Quantum bond vibrations in a C₁₅H₁₃ skeleton with one five-membered ring and one six-membered ring

In a Su–Schrieffer–Heeger model without Coulomb terms, 15 π electrons in all, each of spin ½, move on 15 carbon atoms, bonded along 1–2–3–4–5–6–7–8–9–10–11–12–13–9, 5–10, 8–14–15. The one-electron matrix h has −t on each of the 16 bonds, and each t is the coordinate of its own untruncated oscillator, with the potential (t − 1)²/κ and the quantum ω. In units of an unstrained bond's hopping, κ = 0.4 and ω = 0.2. Enclose the ground energy E, counted from the free oscillators' zero-point energy.

Bounds are rounded outwards (lower ones down, upper ones up), and both terms of a bond's energy are rounded so as to lower it. The tables' gaps come from the printed numbers.

At t = 1, det(x + h) = (x² + x − 1)(x² − 2)(x¹¹ − x¹⁰ − 12x⁹ + 11x⁸ + 48x⁷ − 39x⁶ − 76x⁵ + 51x⁴ + 44x³ − 23x² − 7x + 2). The occupied Hückel levels are −2.434, −1.816, −1.686, −1.414, −0.902, −0.720, −0.618, −0.209, the last singly, which give −19.389. A Lewis structure that doubles 2–3, 4–5, 6–7, 8–9, 10–11, 12–13, 14–15, at t = 1.4, gives E ≤ −7·2.4 = −16.8.

At any geometry the electrons' energy is at least −tr|X|, with X = h − μ, and tr|X| ≤ tr(A + XA⁻¹X)/2 for every matrix A > 0. That is quadratic in the t's, so H lies above a set of softened harmonic oscillators. For μ = 0 and a diagonal A, each atom adds −A/2. A bond gains −ct², with c the mean of 1/A on its two atoms, and its ground energy is −c/(1 − κc) + (ω/2)(√(1 − κc) − 1).
A = 1.9, as in McClelland's bound, gives E ≥ −15·0.95 − 16(0.6667 + 0.0112) = −25.0964. Better, take A = 1.4 on the two atoms with one bond, 1.8 on the nine atoms with two bonds and 2.2 on the four atoms with three bonds:
two bonds of type 1–2: c = 40/63, 1 − κc = 47/63, energy −0.8511 − 0.0137
five bonds of type 2–2: c = 5/9, 1 − κc = 7/9, energy −0.7143 − 0.0119
six bonds of type 2–3: c = 50/99, 1 − κc = 79/99, energy −0.633 − 0.0107
three bonds of type 3–3: c = 5/11, 1 − κc = 9/11, energy −0.5556 − 0.0096
So E ≥ −(2·1.4 + 9·1.8 + 4·2.2)/2 − 2·0.8648 − 5·0.7262 − 6·0.6437 − 3·0.5652 = −24.8184.

From above, relaxing the bonds to t = 1 + κp, with p the bond order, moves the levels to −2.97, −2.25, −2.10, −1.78, −1.19, −0.91, −0.81, −0.27, at an elastic cost of 2.470. From the unrounded levels, that determinant gives E ≤ −21.845, and mixing in states with one phonon and one electron–hole pair gives E ≤ −21.915 (20 ms). The tables give upper minus lower bound relative to the upper bound's gain over Hückel, here 2.526. The choice A = |X|, with μ at the Fermi level, makes the inequality exact at one geometry, but here μ lies on the half-filled level, so |X| is singular. The first two rows are worked above, and the last bound is a separate certificate with a full matrix A.
A | E ≥ | gap
a number | −25.0964 | 126%
by number of bonds | −24.8184 | 115%
optimized (20 ms) | −22.311 | 16%

The optimized A leaves frequencies of 0.62, 0.68, 0.70, 0.72, 0.72, 0.74, 0.75, 0.79, 0.82, 0.84, 0.85, 0.86, 0.87, 0.88, 0.89, 0.90 times ω. Against the determinant it loses 0.466, 27% of that in the potential's minimum and 73% in zero-point energy, while the phonon admixture gains 0.070. Uncertified:
bonds | relaxed t | mean t in the lower bound
1–2 | 1.35 | 1.35
2–3 | 1.18 | 1.18
3–4 | 1.31 | 1.31
4–5 | 1.19 | 1.19
5–6, 10–11 | 1.22 | 1.22
5–10 | 1.21 | 1.20
6–7 | 1.29 | 1.28
7–8 | 1.22 | 1.23
8–9 | 1.22 | 1.21
8–14 | 1.17 | 1.17
9–10 | 1.20 | 1.20
9–13 | 1.21 | 1.21
11–12 | 1.26 | 1.25
12–13 | 1.27 | 1.26
14–15 | 1.36 | 1.35

one change | range of relaxed t | E ≥, optimized A | E ≤ | gap
ω = 0.03 | as above | −21.981 | −21.857 | 5.0%
ω = 0.3 | as above | −22.474 | −21.944 | 21%
ω = 0.5 | as above | −22.771 | −21.995 | 30%
ω = 1 | as above | −23.438 | −22.093 | 50%
κ = 0.1 | 1.04 to 1.09 | −20.172 | −20.021 | 24%
κ = 0.2 | 1.09 to 1.18 | −20.895 | −20.652 | 19%
κ = 0.3 | 1.13 to 1.27 | −21.607 | −21.284 | 17%
κ = 1.2 | 1.42 to 2.11 | −27.878 | −26.987 | 12%
κ = 1.5 | 1.49 to 2.41 | −29.969 | −28.904 | 11%